Temple and Lehmann bounds for a sum of two powers in the p wave

In the continuum in three dimensions, H = −∇² + V(r) (ħ = 1, mass ½), with V(r) = r^(3/2) − 4/r. Bound the lowest level E with ℓ = 1, using N-term polynomials in r times r² e^(−1.75r) or in r² times r² e^(−0.6r²) as reduced radial functions. Errors are relative to the kinetic energy.

Bounds are rounded outwards (lower ones down, upper ones up), and Temple's parameter ρ is rounded down. Errors and the gap come from the printed numbers.

Temple's bound, E ≥ ⟨H⟩ − σ²/(ρ − ⟨H⟩) with σ² = ⟨H²⟩ − ⟨H⟩², follows from (H − E)(H − ρ) ≥ 0. It needs a ρ above ⟨H⟩ and no higher than the rest of this sector's spectrum. Interval arithmetic shows V + 2/r² ≥ 8.942 + 0.08902356/sinh²(0.34r) − 12.21130196 sech²(0.34r). That Pöschl–Teller potential, a constant plus α²s(s − 1)/sinh²(αr) − α²b(b + 1) sech²(αr) with α = 0.34, s = 1.51 and b = 9.79, adds −α²(b − s − 2n)² to that constant for n nodes. It therefore has its second level at 8.942 − (0.34·6.28)² ≈ 4.383, so take ρ = 4.3. For reference, node counting gives 1.2833625 < E < 1.2833626, with a kinetic energy near 2.99. The tables give the N-term Ritz upper bound, that state's variance and Temple bound, and Lehmann's lower bound. Brackets give errors from the middle of the node count's interval.

For u = r² e^(−1.75r), Hu/u = 3/r − 3.0625 + r^(3/2). ⟨1/r⟩ = 7/8 = 0.875 and ⟨r^(3/2)⟩ = 495√14 √π/1792 ≈ 1.83192, so ⟨H⟩ ≈ 1.39442. The square is 9/r² − 18.375/r + 9.37890625 + 6√r − 6.125r^(3/2) + r³, so ⟨H²⟩ ≈ 9.18750 − 16.07813 + 9.37891 + 6.99460 − 11.22050 + 4.89796 ≈ 3.1603 and σ² ≈ 1.2159. Temple subtracts 1.2159/2.9056 ≈ 0.4185.
With u normalized and ru added, the matrices of 1, H and H² are S ≈ [[1, 1.42857], [1.42857, 2.44898]], H ≈ [[1.39442, 2.02713], [2.02713, 5.076]] and G ≈ [[3.16034, 2.93336], [2.93336, 17.3845]]. From the unrounded entries, Ritz's equation is λ² − 6.61278λ + 7.27355 ≈ 0. Lehmann's bound, the best Temple bound in the span, is the root below ρ of det(G − ρH − λ(H − ρS)), here λ² − 17.6364λ + 19.1219 ≈ 0.
N | Ritz | its σ² | its Temple bound | Lehmann
1 | 1.40 (3.9%) | 1.22 | 0.97 (10%) | 0.97 (10%)
2 | 1.394 (3.7%) | 1.30 | 0.94 (11%) | 1.16 (4.1%)
3 | 1.2977 (0.48%) | 0.129 | 1.254 (0.98%) | 1.270 (0.45%)
4 | 1.2862 (0.095%) | 0.0978 | 1.253 (1.0%) | 1.272 (0.38%)
6 | 1.28358 (0.0073%) | 0.00365 | 1.28236 (0.034%) | 1.28267 (0.023%)
8 | 1.283401 (0.0013%) | 0.00180 | 1.28280 (0.019%) | 1.28312 (0.0081%)
At N = 8 (90 ms), the Ritz state's innermost 1% of probability carries 60% of σ², and its outermost 1% carries 20%. The node count's ρ = 4.57 would take Lehmann's bound to 1.283333 (0.00099%).

For u = r² e^(−0.6r²), Hu/u = −4/r + 6 + r^(3/2) − 1.44r². ⟨1/r⟩ = 4√30/(15√π) ≈ 0.8240516, ⟨r^(3/2)⟩ ≈ 1.672598 and ⟨r²⟩ = 25/12 ≈ 2.083333, so ⟨H⟩ ≈ 1.37639. The square is 16/r² − 48/r + 36 − 8√r + 11.52r + 12r^(3/2) − 17.28r² + r³ − 2.88r^(7/2) + 2.0736r⁴, so ⟨H²⟩ ≈ 12.80000 − 39.55448 + 36.00000 − 9.24787 + 15.82179 + 20.07117 − 36.00000 + 3.43355 − 13.04626 + 12.60000 ≈ 2.87790 and σ² ≈ 0.98345. Temple subtracts 0.98345/2.9236 ≈ 0.33638.
Adding r²u gives S ≈ [[1, 2.08333], [2.08333, 6.07639]], H ≈ [[1.37639, 2.78627], [2.78627, 14.2886]] and G ≈ [[2.8779, 4.8966], [4.8966, 55.2122]]. From the unrounded entries, Ritz's equation is λ² − 6.36052λ + 6.85631 ≈ 0. Lehmann's is λ² − 9.55451λ + 8.98241 ≈ 0.
N | Ritz | its σ² | its Temple bound | Lehmann
1 | 1.377 (3.1%) | 0.983 | 1.04 (8.1%) | 1.04 (8.1%)
2 | 1.376 (3.1%) | 0.965 | 1.04 (8.1%) | 1.05 (7.8%)
3 | 1.309 (0.86%) | 0.548 | 1.12 (5.5%) | 1.186 (3.3%)
4 | 1.304 (0.69%) | 0.497 | 1.13 (5.1%) | 1.188 (3.2%)
6 | 1.2919 (0.29%) | 0.339 | 1.17 (3.8%) | 1.217 (2.2%)
8 | 1.28803 (0.16%) | 0.2533 | 1.203 (2.7%) | 1.228 (1.9%)
At N = 8 (0.1 s), the Ritz state's innermost 1% of probability carries 74% of σ², and its outermost 1% carries 3%.

With ρ = 4.3, the tables give at best 1.28312 ≤ E ≤ 1.283401, a gap of 0.0094%.